The ground-state spin of Fe₈ as a sulfide-bridged trigonal prism with both ends capped

Sites 1, 5, 6, 7, 8 are Fe³⁺ (s = 5/2); sites 2, 3, 4 are Fe²⁺ (s = 2). H = Σ J Sᵢ·Sⱼ over 15 bonds (model values, cm⁻¹):
J = 400 on 5–6, 5–7, 5–8, 6–7, 6–8, 7–8
J = 200 on 1–2, 1–3, 1–4
J = 100 on 2–5, 3–6, 4–7
J = 50 on 2–3, 2–4, 3–4
Without diagonalizing, which total spin from 1/2 to 37/2 has the least energy E(S)? M is the total Sᶻ.

Bounds are rounded outwards (lower ones down, upper ones up). Differences and the percentage come from the printed bounds.

Lieb–Mattis fails on the loop 1–2–3–1, with its 3 antiferromagnetic bonds. A best collinear state turns 2, 3, 4, 5, 8 down and frustrates 2–3, 2–4, 2–5, 3–4, 5–8, 6–7, for an energy −20100 + 2×6100 = −7900 and |M| = 7/2.

S(A) sums the spins on the sites A, and a ⊗ b → c gives the sizes of two spins and of their sum. In a coupled state Sᵢ acts as gᵢS(A) (projection theorem), with g = 1 at first. Joining A to B adds the energy K times the product S(A)·S(B), where K = Σ J gᵢgⱼ over the bonds between them:
  Align S(2,3) to 4: g = 1/2, inner bonds 50×4 = 200.
  Align S(5,6) to 5: g = 1/2, inner bonds 400×6.25 = 2500.
  S(5,6) with S₇, 5 ⊗ 5/2 → 7/2: product (15.75 − 30 − 8.75)/2 = −11.5, K = 2×400×(1/2) = 400, energy −4600; g scales by (30 − 11.5)/15.75 = 74/63 and −11/63.
  S(5,6,7) with S₈, 7/2 ⊗ 5/2 → 1: product (2 − 15.75 − 8.75)/2 = −11.25, K = 2×400×(37/63) + 400×(−11/63) = 400, energy −4500; g scales by (15.75 − 11.25)/2 = 9/4 and −5/4.
  S(2,3) with S(5,6,7,8), 4 ⊗ 1 → 3: product (12 − 20 − 2)/2 = −5, K = 2×100×(1/2)×(37/28) = 925/7, energy −4625/7; g scales by (20 − 5)/12 = 5/4 and −1/4.
  S(2,3,5,6,7,8) with S₄, 3 ⊗ 2 → 5: product (30 − 12 − 6)/2 = 6, K = 2×50×(5/8) + 100×(11/112) = 2025/28, energy 6075/14; g scales by (12 + 6)/30 = 3/5 and 2/5.
  S₁ with S(2…8), 5/2 ⊗ 5 → 5/2: product (8.75 − 8.75 − 30)/2 = −15, K = 2×200×(3/8) + 200×(2/5) = 230, energy −3450.
So min E ≤ 200 + 2500 − 4600 − 4500 − 4625/7 + 6075/14 − 3450 < −10076, with S = 5/2. A matrix-product state certifies E(5/2) ≤ −10558. Any sector with a lower bound above that is out.

Split H − 900M into solvable pieces, whose minima add up to a lower bound. M′ is a piece's own M:
  100 S₂·S₅ − 150M′ is least at 2 ⊗ 5/2 → 1/2: 100×(−7) − 150×(1/2) = −775; likewise S₃·S₆ and S₄·S₇
  100 S₁·S(2,3,4) − 450M′ is least at 5/2 ⊗ 6 → 7/2: 100×(−17.5) − 450×(7/2) = −3325
  25 S(1,2,3)² − 150M′ is least at spin 5/2: 25×8.75 − 150×(5/2) = −156.25; likewise S(1,2,4)² and S(1,3,4)²
  200 S(5,6,7,8)² − 750M′ is least at spin 1: 200×2 − 750×1 = −350
Bonds in several pieces get their full J: 100 + 2×50 = 200 on 1–2 (and bonds equivalent by symmetry). The pieces' fields total 450 + 3×150 = 900 on 1, 2, 3, 4; 750 + 150 = 900 on 5, 6, 7; 750 on 8. The field missing on single spins costs at most 150×(5/2) = 375. Subtract the squares' s(s+1) terms, 8556.25. The sum is −3×775 − 3325 − 3×156.25 − 350 − 375 − 8556.25 = −15400, so at M = S, E(S) ≥ −15400 + 900S. That reaches −10558 at S ≈ 5.38, and excludes S ≥ 11/2.

A moment bound minimizes ⟨H⟩ requiring only ⟨O†O⟩ ≥ 0 for spin polynomials O of a given degree (at degree 3, scalars and vectors on connected sites), and that S² acts as S(S+1) in the moments used. Optimality adds two facts about a sector's lowest state: ⟨[H, Sᵢ·Sⱼ×Sₖ]⟩ = 0, and ⟨[O, [H, O]]⟩ ≥ 0 for O = Σ c Sᵢ·Sⱼ. Certified bounds on E(S) (costs are for S = 5/2), with a dash where one wasn't run:
S | multiplets | degree 1 (9 moments, <0.1 s) ≥ | degree 2 (100, <0.1 s) ≥ | + optimality (100, 0.2 s) ≥ | + degree 3 (556, 0.9 s) ≥ | trial ≤
1/2 | 3645 | −11633 | −10579 | −10562 | −10446 | −10401
3/2 | 6840 | −11848 | −10715 | −10698 | −10580 | −10546
5/2 | 9225 | −11898 | −10707 | −10689 | −10590 | −10558
7/2 | 10,590 | −11741 | −10478 | −10463 | −10394 | −10368
9/2 | 10,900 | −11309 | −9925 | – | – | –
The spins not listed are already excluded.

Degree 1 removes none; degree 2 removes S = 7/2 and 9/2; optimality removes none; degree 3 removes S = 1/2. E(5/2) is enclosed to 32 cm⁻¹ (0.30% of 10558). The bounds don't decide between S = 3/2 and 5/2. The trial energy for S = 3/2 is 12 cm⁻¹ above that for 5/2, and E(3/2) is enclosed to 34. The collinear 7/2 is ruled out.

Uncertified mean ⟨Sᶻᵢ⟩ at M = S = 5/2 in the last relaxation (trial state in brackets): −1.76 (−1.76) on {1}, 1.45 (1.45) on {2,3,4}, −0.55 (−0.56) on {5,6,7}, 1.58 (1.60) on {8}. Over all sites they add up to M, apart from rounding.